Model of an ion on its second red and first blue sidebands: lowest level of a sector

A doublet (σz = ±1, σ₊ = σ₋† = |↑⟩⟨↓|) couples to an untruncated oscillator a. In units of a's quantum,
H = a†a + σz + 0.6(a²σ₊ + a†²σ₋) + 0.6(a†σ₊ + aσ₋).
Enclose the lowest energy E among the states that H connects to |0,↓⟩ (no quanta).

Bounds are rounded outwards (lower ones down, upper ones up). Gaps, misses and percentage errors come from the printed numbers.

a²σ₊ annihilates |0,↓⟩, and a†σ₊ and a†²σ₋ alternately generate |0,↓⟩, |1,↑⟩, |3,↓⟩, |4,↑⟩, |6,↓⟩, …. In this chain d(n) = ⟨n|H|n⟩ and β(n) = ⟨n−1|H|n⟩², counting sites from 0.
|3j,↓⟩: d(2j) = 3j − 1, β(2j) = 0.36(3j)(3j−1).
|3j+1,↑⟩: d(2j+1) = (3j+1) + 1 = 3j + 2, β(2j+1) = 0.36(3j+1).
Thus d = −1, 2, 2, 5, 5, 8, 8, 11, … and β = 0, 0.36, 2.16, 1.44, 10.8, 2.52, 25.92, 3.6, ….

For any weight q > 0, a link can lower the energy by at most qψ(n)² + (β/q)ψ(n−1)², by a completed square. So H ≥ diag R, with R(n) = d(n) − q(n) − β(n+1)/q(n+1) and q(0) = 0. The weights q(2j) = 3j and q(2j+1) = 0.64(3j+1) give
R(2j) = 3j − 1 − 3j − 0.5625 = −1.5625,
R(2j+1) = 3j + 2 − 0.64(3j+1) − 0.36(3j+2) = 0.64.
So R = −1.5625, 0.64, −1.5625, 0.64, −1.5625, … and E ≥ R(0) = −1.5625.

Now keep sites 0 to 4 exact. For the tail, q(2j) = 0.9(3j) and q(2j+1) = 0.5(3j+1) give
R(2j) = 3j − 1 − 0.9(3j) − 0.72 = 0.3j − 1.72,
R(2j+1) = 3j + 2 − 0.5(3j+1) − 0.4(3j+2) = 0.3j + 0.7.
Beyond site 4, R(n) ≥ R(6) = −0.82 ≥ x = −1.1513, so there the pivots of H − x, eliminated inwards by p(n) = d(n) − x − β(n+1)/p(n+1), are at least q(n). From q(5) = 3.5, rounding down:
p(4): 6.1513 − 2.52/3.5 → 5.4313
p(3): 6.1513 − 10.8/5.4313 → 4.1628
p(2): 3.1513 − 1.44/4.1628 → 2.8053
p(1): 3.1513 − 2.16/2.8053 → 2.3813
p(0): 0.1513 − 0.36/2.3813 → 0.0001
All are positive, so E ≥ −1.1513. The state ψ = (100, −25, 13, −4, 2) has Σψ² = 10814 and Σdψ² = −10000 + 1250 + 338 + 80 + 20 = −8312, and the links subtract 2(2500√0.36 + 325√2.16 + 52√1.44 + 8√10.8) ≥ 4132.6, so ⟨H⟩ ≤ (−8312 − 4132.6)/10814 ≤ −1.1507.

The coupling lowers the level by S = d(0) − E ≈ 0.151. Each row is a separate certificate, whose pivots keep more digits than the worked ones.
last site kept | lower (pivots) | upper (chain cut there) | gap/S | time
1 | −1.42 (tail) | −1.11 | 2.1 | 3 ms
2 | −1.159 | −1.146 | 0.086 | 3 ms
4 | −1.15119 | −1.15089 | 0.0020 | 5 ms
5 | −1.151051 | −1.150991 | 4.0e-4 | 4 ms
7 | −1.1510443 | −1.1510426 | 1.1e-5 | 4 ms
9 | −1.151044060 | −1.151044027 | 2.2e-7 | 4 ms
(tail): set by the least R further out.

The bound −1.5625 misses by 272% of S, of which 32% is ⟨R⟩ − R(0) and 68% the dropped squares. Uncertified, ⟨a†a⟩ ≈ 0.114 and ⟨σz⟩ ≈ −0.880.

Second-order perturbation theory about site 0 gives −1 − 0.36/3 ≈ −1.120, which is too high by 21% of S. Fourth order adds (0.36/3²)(0.36/3 − 2.16/3) ≈ −0.024, and the sum, −1.144, is too high by 4.7% of S.

With the couplings scaled by λ, new round weights, and the miss and S taken from each row's upper bound:
λ | bound from the least R | E | its miss/S
0.25 | −1.02500 | [−1.00760, −1.00759] | 229%
0.5 | −1.1000 | [−1.0316, −1.0315] | 217%
1.5 | −6.40 | [−2.39, −2.38] | 291%